The saturation field of a Heisenberg magnet on an infinite chain of linked triangles

Site i has spin sᵢ and spin vector Sᵢ (ħ = 1). H is the sum of h over all shifts of the site numbers by multiples of 3. When −BΣᵢ Sᵢᶻ is added, the fully polarized state is a ground state exactly when B ≥ B*. Enclose B* for
  (a) h = 2S₁·S₂ + 2S₁·S₃ + 2S₂·S₃ + S₃·S₄, with all spins 3/2
  (b) h = S₁·S₂ + S₁·S₃ + S₂·S₃ + S₃·S₄, with all spins 1
  (c) h = S₁·S₂ + S₁·S₃ + S₂·S₃ + S₃·S₄, with all spins 1/2
  (d) h = 3S₁·S₂ + 2S₁·S₃ + 2S₂·S₃ + 3S₃·S₄, with all spins 1

Bounds are rounded outwards (lower ones down, upper ones up). Percentages come from the rounded numbers as printed.

(a) Put nᵢ = sᵢ − Sᵢᶻ ≥ 0 and let J be the couplings. Counted from the polarized state, the energy is Σ Jnᵢnⱼ + Σ (B − Σⱼ Jsⱼ)nᵢ plus the transverse exchange. With |A|² = A†A, that exchange is the cross part of W/2, where
  W = |S₃⁺ + S₄⁺|² + 2|S₁⁺ + S₂⁺ + S₃⁺|² + translates.
The rest of W is Σ κᵢSᵢ⁻Sᵢ⁺, and Sᵢ⁻Sᵢ⁺ = nᵢ(2sᵢ + 1 − nᵢ) ≤ 2sᵢnᵢ. Both W and Σ Jnᵢnⱼ are nonnegative and can be dropped. So no number of flips lowers the energy once B ≥ Σⱼ Jsⱼ + κᵢsᵢ at every site:
site | Σⱼ Jsⱼ | κᵢ | field
1 | 15/2 | 1 + 2 = 3 | 12
2 | 6 | 2 | 9
3 | 15/2 | 1 + 2 = 3 | 12
So B* ≤ 12.

One magnon, made by Σ uᵢSᵢ⁻, lowers the energy if B < Σ Jsᵢsⱼ(uᵢ − uⱼ)²/Σ sᵢuᵢ². With u = (1, 0, −1) in every cell,
  B* ≥ [9·1² + (27/4)·2²]/[3·1²] = 12. The bounds meet, so B* = 12.

(b) Now
  W = |S₃⁺ + S₄⁺|² + |S₁⁺ + S₂⁺ + S₃⁺|² + translates.
It is enough that B reach these fields:
site | Σⱼ Jsⱼ | κᵢ | field
1 | 3 | 1 + 1 = 2 | 5
2 | 2 | 1 | 3
3 | 3 | 1 + 1 = 2 | 5
So B* ≤ 5.

With u = (1, 0, −1) in every cell,
  B* ≥ [2·1² + 2·2²]/[2·1²] = 5. The bounds meet, so B* = 5.

(c) Now
  W = |S₃⁺ + S₄⁺|² + |S₁⁺ + S₂⁺ + S₃⁺|² + translates.
It is enough that B reach these fields:
site | Σⱼ Jsⱼ | κᵢ | field
1 | 3/2 | 1 + 1 = 2 | 5/2
2 | 1 | 1 | 3/2
3 | 3/2 | 1 + 1 = 2 | 5/2
So B* ≤ 5/2.

With u = (1, 0, −1) in every cell,
  B* ≥ [(1/2)·1² + (1/2)·2²]/[1²] = 5/2 = 2.5. The bounds meet, so B* = 5/2 = 2.5.

(d) Now
  W = (1/4)|S₁⁺ + 4S₂⁺|² + (6/7)|S₃⁺ + S₄⁺|² + (5/28)|4S₃⁺ + 3S₄⁺|² + 2|S₁⁺ + S₂⁺ + S₃⁺|² + translates.
It is enough that B reach these fields:
site | Σⱼ Jsⱼ | κᵢ | field
1 | 8 | 1/4 + 6/7 + 45/28 + 2 = 33/7 | 89/7
2 | 5 | 4 + 2 = 6 | 11
3 | 7 | 6/7 + 20/7 + 2 = 40/7 | 89/7
So B* ≤ 89/7.

With u = (5, −1, −4) in every cell,
  B* ≥ [3·6² + 5·9² + 2·3²]/[5² + 1² + 4²] = 177/14 ≥ 12.6428.

Hence 12.6428 ≤ B* ≤ 12.7143, a gap of 0.57% of the lower bound.